Stark shift of ClNS at 10 kV/cm

Treat ClNS as a rigid rotor with principal axes a, b and c, ignoring nuclear spin. Its calculated dipole (B3LYP/def2-TZVPPD) is 1.4 D along the a axis and 0.75 D along the b axis. With no angular momentum about the field, a state is a function of the field's direction n = (x, y, z) in the frame (a, b, c). In GHz, with its rounded rotational constants, a coupling of 0.5034 per D·kV/cm and L = −i n×∇ on the unit sphere,

H = 58.2 L_x² + 3.63 L_y² + 3.42 L_z² − 7.05x − 3.78y.

Bound its lowest eigenvalue E, and how well 10 kV/cm orients the dipole. All claims are about this model, not about experiment.

Bounds, including derived ones and any figure marked "at least", are rounded outwards (lower ones down, upper ones up), and the field term's minimum is rounded down. Gaps and percentages come from the printed bounds.

The field term alone gives E ≥ −7.99944. To use the kinetic energy, take Barta's bound E ≥ min Hψ/ψ with ψ = exp(k·n). The linear part of this local energy is (7.05k_x − 7.05)x + (61.62k_y − 3.78)y, when k_z = 0, and the rest is −58.2(n×k)_x² − 3.63(n×k)_y² − 3.42(n×k)_z². Cancelling the linear part, with k ≈ (1, 0.0613, 0), proves E ≥ −3.85. The better choice k = (0.7, 0.058, 0) has

Hψ/ψ ≈ −2.115x − 0.206y − 0.0115x² + 0.2777xy − 1.6758y² − 1.9745z².

Add 1.975(x² + y² + z² − 1), which is zero, and complete the squares:

1.963(x + 0.07072y − 0.5386)² + 0.2894(y − 0.09758)² + 0.0005152z² − 2.5473.

Done in exact fractions, this gives E ≥ −2.548.

From above, k = (0.83, 0.06, 0) has |⟨n⟩| = coth 2|k| − 1/(2|k|) = 0.473505, with |k| = 0.832166, and energy (0.473505/0.832166)(3.525·0.83² + 30.81·0.06² − 7.05·0.83 − 3.78·0.06). Hence E ≤ −2.013.

For a convergent ladder, keep the spherical harmonics up to J, and within the rest replace the field term by its minimum, about −7.99944. That lowers H and leaves only shell J + 1 coupled; higher shells lie above 3.42(J + 2)(J + 3) − 7.99944. At J = 0 the coupled levels solve E = −7.05²/[3(−0.949 − E)] − 3.78²/[3(53.621 − E)], the rest of shell 1 lies at 53.831, and the bound is the least of all these.

J | lower | Ritz (upper) | gap/|E| | time
0 | −4.7 | 0 | 232% | 4 ms
1 | −2.09 | −1.92 | 8.4% | 5 ms
2 | −2.0301 | −2.0283 | 0.089% | 5 ms
3 | −2.0297384 | −2.0297326 | 0.00029% | 6 ms
4 | −2.0297379 | −2.0297378 | 4.9×10⁻⁶% | 6 ms

So the exponentials miss E by 26% from below and 0.82% from above, and the ladder passes them at J = 1 and J = 2. Second-order perturbation theory, −(7.05²/7.05 + 3.78²/61.62)/3 = −2.427, is too low by at least 0.39. Harmonic libration about the field, with quanta 7.397 and 15.91, gives half their sum less 7.99944, or 3.654, too high by at least 5.6. Taken alone, the dipole along a gives [−1.9645, −1.9644] and the dipole along b gives [−0.077268, −0.077267]; their sum is too low by at least 0.011.

E is concave in the field, and its slope against the relative field is −√(7.05² + 3.78²)⟨cos⟩, for the angle between dipole and field. At 9.9 and 10.1 kV/cm it is at least −1.99476 and −2.06492, against at most −2.02973 midway. So (−1.99476 + 2.02973)/0.01 ≤ √(7.05² + 3.78²)⟨cos⟩ ≤ (−2.02973 + 2.06492)/0.01, and for ClNS ⟨cos⟩ lies in [0.4371, 0.4400]. The last Ritz state has ⟨n⟩ = (0.479, 0.035, 0), uncertified, for a dipole along (0.881, 0.473, 0). The next eigenvalue of this H, 7.05 above E without a field, lies in [8.005721, 8.005722] by the last row's matrices, which is 10.0354 to 10.0355 above it.

Gaps and ratios use the printed bounds unless stated. Intermediate decimals and uncertified values are each rounded from full precision, but the libration estimate uses the printed ones. The comparisons with E use the table's best bounds, which are tighter than the worked exponentials'.